The order of the low levels of two electrons on charges 1/2, 1, 1 and 1 (centred triangle, R = 2 bohr)

Two electrons move in the continuum around fixed point charges: X(2), X(3) and X(4) form an equilateral triangle, at a distance R from X(1) at its centre, where R = 2. In atomic units Ĥ = h₁ + h₂ + 1/r₁₂, with h = −∇²/2 − (1/2)/r_X(1) − 1/r_X(2) − 1/r_X(3) − 1/r_X(4). Energies omit the Coulomb energy among the centres, 3·(1/2)/2 + 3·1/3.464 ≈ 1.616. The point group is D3h, with X(1) at (0, 0, 0), X(2) at (2.00, 0, 0), X(3) at (−1.00, 1.73, 0) and X(4) at (−1.00, −1.73, 0). Levels are numbered 1¹A₁′, 2¹A₁′, … in each sector. How much of their order can be proved?

Bounds are rounded outwards (lower ones down, upper ones up). Gaps come from the printed numbers.

The states of h below −0.308 are counted by the eigenvalues above 1 of its Birman–Schwinger kernel. Expanding that in 1540 Sturmians, with a bound on the rest, shows that eigenvalue number 29 is at most 0.963, so there are only 28: 6×a₁′ + 6×e′ + 3×a₂″ + 3×e″ + a₂′. Gaussian orbitals |i⟩ approximate those, and 2×a₁′ + e′ + e″ more allow for correlation. Bounds on their residuals prove h ≥ Σ eᵢ|i⟩⟨i| − 0.308(1 − P), where P projects on all 34. These are the main ones used below, with their radius about the centre of charge, their mean inverse distance from each kind of centre (which shows where they sit) and their e:

orbital | √⟨r²⟩ | ⟨1/r_X(1)⟩ | ⟨1/r_X(2)⟩ | e
1a₁′ | 1.85 | 0.77 | 0.54 | −1.5477
1e′ | 2.39 | 0.49 | 0.58 | −1.2268
1a₂″ | 2.80 | 0.45 | 0.35 | −0.8586
2a₁′ | 3.15 | 0.61 | 0.41 | −0.7880
2e′ | 3.4 | 0.36 | 0.36 | −0.6966
3a₁′ | 3.9 | 0.31 | 0.32 | −0.6177

Without repulsion a configuration has its bare energy, the sum of its e. A state with an electron outside P is only known to lie above −1.5477 − 0.308 = −1.8557, a ceiling on every bound from these orbitals. Bazley's projection restores part of the repulsion: by Cauchy–Schwarz, 1/r₁₂ is at least the operator that is (Q r₁₂ Q)⁻¹ on a set Q of configurations and 0 elsewhere, so that replacement lowers every level. Here Q holds all 1156 products, and the true Ĥ in the same space gives upper bounds (15 s). Each gap is relative to the level's distance below the one-electron ion at −1.547.

level | leading configuration (uncertified) | its bare energy | lower | upper | gap
1¹A₁′ | (1a₁′)² 91% | −1.5477 − 1.5477 = −3.0954 | −2.645 | −2.630 | 1.4%
1³E′ | 1a₁′ 1e′ 98% | −1.5477 − 1.2268 = −2.7745 | −2.451 | −2.443 | 0.89%
1¹E′ | 1a₁′ 1e′ 76% | −1.5477 − 1.2268 = −2.7745 | −2.336 | −2.315 | 2.7%
1³A₂′ | (1e′)² 98% | −1.2268 − 1.2268 = −2.4536 | −2.160 | −2.151 | 1.5%
1³A₂″ | 1a₁′ 1a₂″ 94% | −1.5477 − 0.8586 = −2.4063 | −2.093 | −2.082 | 2.1%
2¹E′ | (1e′)² 55% | −1.2268 − 1.2268 = −2.4536 | −2.065 | −2.041 | 4.9%
1¹A₂″ | 1a₁′ 1a₂″ 86% | −1.5477 − 0.8586 = −2.4063 | −2.048 | −2.029 | 3.9%
1³A₁′ | 1a₁′ 2a₁′ 87% | −1.5477 − 0.7880 = −2.3357 | −2.035 | −2.025 | 2.1%
2¹A₁′ | (1e′)² 45% | −1.2268 − 1.2268 = −2.4536 | −2.023 | −1.986 | 8.4%
3¹A₁′ | 1a₁′ 3a₁′ 44% | −1.5477 − 0.6177 = −2.1654 | −1.959 | −1.950 | 2.2%
2³E′ | 1a₁′ 2e′ 90% | −1.5477 − 0.6966 = −2.2443 | −1.958 | −1.949 | 2.2%
3¹E′ | 1a₁′ 2e′ 63% | −1.5477 − 0.6966 = −2.2443 | −1.925 | −1.904 | 5.9%
2³A₁′ | 1a₁′ 3a₁′ 84% | −1.5477 − 0.6177 = −2.1654 | −1.906 | −1.894 | 3.5%

The same calculation puts every other level at −1.890 or above, so exactly 4·1 + 3·2 + 4·3 + 2·6 = 34 states lie lower, counting each level's spin and spatial degeneracy. The proved order is 1¹A₁′ < 1³E′ < 1¹E′ < 1³A₂′ < 1³A₂″ < {2¹E′, 1¹A₂″, 1³A₁′} < 2¹A₁′ < {3¹A₁′, 2³E′} < {3¹E′, 2³A₁′}, with chains of overlapping enclosures in braces. Within braces, 2¹E′ lies below 1³A₁′. Repulsion puts 1³A₂″ below 2¹E′, although 1a₁′ 1a₂″ starts 0.0473 above (1e′)².

Separate Temple–Lehmann bounds with correlated Gaussians narrow 1¹A₁′ to [−2.63294486, −2.63293717], 1³E′ to [−2.4445126, −2.4444839] and 1¹E′ to [−2.3201824, −2.3201684].

Where one configuration makes up at least half of both a triplet and a singlet of the same symmetry, the best of these enclosures test Hund's rule. The means are those of the pure configuration in each spin:

configuration | levels | ⟨r₁₂⟩ | ⟨1/r₁₂⟩ | singlet − triplet | lower level
1a₁′ 1e′ | 1³E′, 1¹E′ | 3.26, 2.32 | 0.346, 0.578 | [0.1243015, 0.1243442] | triplet
1a₁′ 1a₂″ | 1³A₂″, 1¹A₂″ | 3.34, 2.91 | 0.346, 0.439 | [0.034, 0.064] | triplet
1a₁′ 2e′ | 2³E′, 3¹E′ | 3.61, 3.51 | 0.323, 0.371 | [0.024, 0.054] | triplet